A lower bound from overlapping impurity models for an open chain of 8 sites in the Hubbard model

The eight sites have one orbital each, and the seven bonds are 1–2–…–8. The Hamiltonian is H = −t Σ hᵢⱼ + U Σ nᵢ↑nᵢ↓, where hᵢⱼ = Σσ (c†ᵢσ cⱼσ + h.c.) hops along a bond. Here t = 1 and U = 6, so energies are in units of t.

We bound E₀, the lowest energy of this finite lattice model with eight electrons, by writing H as small impurity models plus free electrons.

Bounds are rounded outwards (lower ones down, upper ones up). Gaps and their percentages come from the printed numbers.

The one-electron levels are ±1.879, ±1.532, ±1 and ±0.347, so eight free electrons close a shell below a gap of 0.694. The best determinant found, which breaks spin symmetry with |n↑ − n↓| up to 0.94, gives −2.277 and a Lanczos vector of spin 0 over 4900 determinants gives E₀ ≤ −3.103. The difference, 0.826, serves as the correlation energy.

Let P be the spin-summed density matrix of free electrons at a temperature τ. For τ = 2, the best of seven tried for single sites, the chemical potential is 0.00 and the occupations, each rounded from its full value, are 1.44, 1.37, 1.24, 1.09, 0.91, 0.76, 0.63 and 0.56. In P, site i is tied to just one other orbital, its bath fᵢ ∝ Σ Pᵢⱼcⱼ over j ≠ i. Since 6n↑n↓ = 3(n − 1)² + 3(n − 1), we take from H, for each site, the two-orbital piece 3(nᵢ − 1)² − vΣσ(c†ᵢσfᵢσ + h.c.), with fᵢ normalized. What remains has no interaction, and the lowest energies of all the parts add up to a lower bound, although the fᵢ overlap. A piece's lowest energy is 1.5 − √(2.25 + 4v²). Below, fᵢ is row i of 100P, rounded and without its smallest entries, for the first of the equivalent sites; v is tuned; and the slack is the piece's mean in the symmetry-averaged trial state less its bound.

sites | fᵢ ∝ | v | energy ≥ | slack
1, 8 | 24c₂ | 0.5 | −0.3028 | 0.037
2, 7 | 24c₁ + 24c₃ | 0.71 | −0.5656 | 0.116
3, 6 | 24c₂ + 24c₄ | 0.71 | −0.5656 | 0.147
4, 5 | 24c₃ + 24c₅ | 0.71 | −0.5656 | 0.139

The 8 pieces add up to at least −3.9992. H's one-body matrix less theirs has eigenvalues e = ±0.007, ±0.005, ±0.003 and ±0.001, and the remainder is Σ e(n − 1) over those orbitals. With 8 electrons Σ e(n − 1) is at least −0.033, so E₀ ≥ −0.033 − 3.9992 = −4.0322. The 8 pieces' slacks add up to 0.878, which is 94% of the 0.9292 between this and the upper bound. The pieces take so much hopping that the gap at the Fermi level shrinks from 0.694 to almost nothing in the remainder.

With P unrounded, τ sets how far the baths reach. A piece can also be a bond with its baths (orthogonalized to it and each other), any one-body terms and tuned shares of U. Each bound is found and verified in about 0.06 s for sites and 0.2 s for bonds, and gaps are shares of the correlation energy.

τ | neighbours' share of Σ Pᵢⱼ², i ≠ j | E₀ ≥ from 8 sites | gap | E₀ ≥ from 7 bonds | gap
0.1 | 86% | −5.630 | 306% | −4.042 | 114%
0.2 | 91% | −5.268 | 262% | −3.961 | 104%
0.3 | 95% | −4.952 | 224% | −3.860 | 92%
0.5 | 98% | −4.532 | 173% | −3.621 | 63%
0.7 | 99% | −4.308 | 146% | −3.431 | 40%
1 | 99.7% | −4.150 | 127% | −3.289 | 23%
2 | >99.9% | −4.020 | 111% | −3.296 | 23%

At τ = 1, the 6 connected triples with their baths (up to six orbitals, 4.4 s) give E₀ ≥ −3.152, a gap of 5.9%. Without baths, the bounds and gaps are −9.518 (777%) for sites, −6.232 (379%) for bonds, −3.526 (51%) for triples and −3.300 (24%) for connected sets of four. At best, −3.152 ≤ E₀ ≤ −3.103. At other U, the best of those temperatures give:

U | best determinant | E₀ ≤ | τ | E₀ ≥ from sites | gap | τ | E₀ ≥ from bonds | gap
0.5 | −8.5175 | −8.5618 | 0.1 | −8.6687 | 241% | 0.1 | −8.5777 | 36%
1 | −7.517 | −7.694 | 0.2 | −8.015 | 181% | 0.1 | −7.751 | 32%
2 | −5.607 | −6.225 | 0.5 | −6.924 | 113% | 0.7 | −6.377 | 25%
4 | −3.310 | −4.235 | 2 | −5.215 | 106% | 1 | −4.423 | 20%
8 | −1.726 | −2.420 | 2 | −3.248 | 119% | 2 | −2.551 | 19%